Certifying the spin gap of a C₁₂H₁₂ non-Kekulé diradical with one square in the Hubbard model

The molecule is C₁₂H₁₂, with the SMILES [CH2]C(=C)C(=C)C1=C(C([CH2])=C)C=C1. Its 12 carbons, numbered in that order, have one π orbital each, and the 12 bonds are 1–2–3, 4–5, 6–7–8–9, 11–12, 2–4, 4–6, 6–12, 7–11 and 8–10. The Hamiltonian is H = −t Σ hᵢⱼ + U Σ nᵢ↑nᵢ↓, where hᵢⱼ = Σσ (c†ᵢσ cⱼσ + h.c.) hops along a bond. Here t = 1 and U = 3, so energies are in units of t.

For 12 π electrons in this finite lattice model, E(S) is the lowest energy with total spin S. Which spin lies lowest, and by how much?

Bounds are rounded outwards (lower ones down, upper ones up). Gaps and ratios come from the rounded numbers.

The Hückel levels are ±2.403, ±1.865, ±1.414, ±0.864 and 0 (four times), so 12 free electrons leave an open shell, with four in the four orbitals at 0. Atoms 1, 3, 4, 7, 9, 10 and 12 form one sublattice, against five in the other, so Lieb's theorem gives S = 1, but not the size of the gap. The table has the first four of the seven possible spins.

S | multiplets | free electrons | E(S) ≤ (Lanczos vector)
0 | 226,512 | −13.09 | −7.4271
1 | 382,239 | −13.09 | −7.4459
2 | 196,625 | −13.09 | −7.2823
3 | 44,044 | −11.36 | −6.4008

The trial states suggest Δ = E(0) − E(1) ≈ 0.0188, but a positive lower bound on Δ needs a lower bound on E(0) above −7.4459. We minimize ⟨H⟩ over moments for which ⟨A†B⟩ is a positive semidefinite matrix, and verify the dual solution in interval arithmetic. The sector enters as ⟨A†Z⟩ = 0 for Z = Σnᵢ − 12 and the total Sᶻ − S and S⁺, which annihilate a multiplet's top state. Moments are averaged over particle–hole conjugation and the four permutations of the atoms that preserve H. Rung 0 draws A and B from 1, cᵢσ, nᵢ, nᵢ↑nᵢ↓, cᵢ↑cᵢ↓ and the spins Sᵢ, and each later rung adds a family, all together with adjoints, spin-rotated images and i ↔ j.

rung | added | moments | seconds | E(0) ≥ | E(1) ≥ | Δ ≥ | Δ ≤
0 | – | 223 and 394 | 0.2 | −13.0931 | −13.0931 | −5.6472 | 5.6660
1 | nᵢ↓cᵢ↑ on the 12 atoms | 290 and 533 | 0.4 | −8.5454 | −8.3798 | −1.0995 | 0.9527
2 | Sᶻᵢcⱼ↑ + S⁻ᵢcⱼ↓ on the 12 bonds | 533 and 1062 | 1.5 | −7.8482 | −7.7887 | −0.4023 | 0.3616
3 | Sᶻᵢcₖ↑ + S⁻ᵢcₖ↓ on the 15 pairs i, k two bonds apart | 1046 and 2146 | 8.0 | −7.6257 | −7.6170 | −0.1798 | 0.1899
4 | nᵢcⱼ↑ on the 12 bonds | 1559 and 3246 | 25 | −7.6157 | −7.6057 | −0.1698 | 0.1786

No rung proves Δ > 0: the last leaves 0.1886 between the bounds on E(0), which is 10 times the expected gap. The differences of each rung's two lower bounds, −0.1656, −0.0595, −0.0087 and −0.0100 from rung 1 on, are only estimates, and rungs 1, 2, 3 and 4 have the sign opposite to the trial states'.

Fixing Sᶻ = 0 alone could never prove this order, since the triplet has such a component too. At rung 3 the bound with no condition on the spin is −7.6384, against −7.6257 for S = 0.

Some uncertified moments at rung 4, beside the symmetry-averaged trial states', are:

moment | S = 0, optimum | S = 0, trial | S = 1, optimum | S = 1, trial
⟨Sᶻ₁⟩ | 0.000 | 0.000 | 0.245 | 0.296
⟨Sᶻ₂⟩ | 0.000 | 0.000 | −0.072 | −0.095
⟨Sᶻ₄⟩ | 0.000 | 0.000 | 0.026 | 0.061
⟨Sᶻ₅⟩ | 0.000 | 0.000 | −0.031 | −0.118
⟨Sᶻ₆⟩ | 0.000 | 0.000 | −0.034 | −0.109
⟨Sᶻ₇⟩ | 0.000 | 0.000 | 0.093 | 0.142
⟨Sᶻ₈⟩ | 0.000 | 0.000 | −0.080 | −0.100
⟨Sᶻ₉⟩ | 0.000 | 0.000 | 0.277 | 0.303
⟨h₁₂⟩ | 1.099 | 1.116 | 1.099 | 1.110
⟨h₂₄⟩ | 0.708 | 0.627 | 0.706 | 0.662
⟨h₄₅⟩ | 1.233 | 1.321 | 1.227 | 1.285
⟨h₄₆⟩ | 0.912 | 0.833 | 0.921 | 0.856
⟨h₆₇⟩ | 0.780 | 0.756 | 0.776 | 0.753
⟨h₆,₁₂⟩ | 0.848 | 0.826 | 0.846 | 0.819
⟨h₇₈⟩ | 0.869 | 0.784 | 0.858 | 0.799
⟨h₇,₁₁⟩ | 0.855 | 0.839 | 0.855 | 0.836
electrons per orbital at −1.414 | 1.853 | 1.833 | 1.851 | 1.835
electrons per orbital at −0.864 | 1.763 | 1.762 | 1.763 | 1.750
electrons per orbital at 0.000 | 1.000 | 1.000 | 1.000 | 1.000
electrons per orbital at 0.864 | 0.237 | 0.238 | 0.237 | 0.250

For other values of U the first rungs give these lower bounds on Δ.

U | E(1) ≤ | E(0) ≤ | difference | rung 1 | rung 2 | rung 3
1 | −10.788 | −10.781 | 0.007 | −0.480 | −0.152 | −0.085
2 | −8.920 | −8.904 | 0.016 | −0.848 | −0.296 | −0.147
4 | −6.300 | −6.281 | 0.019 | −1.246 | −0.462 | −0.188
8 | −3.721 | −3.709 | 0.012 | −1.258 | −0.444 | −0.128
16 | −1.969 | −1.964 | 0.005 | −0.861 | −0.276 | −0.051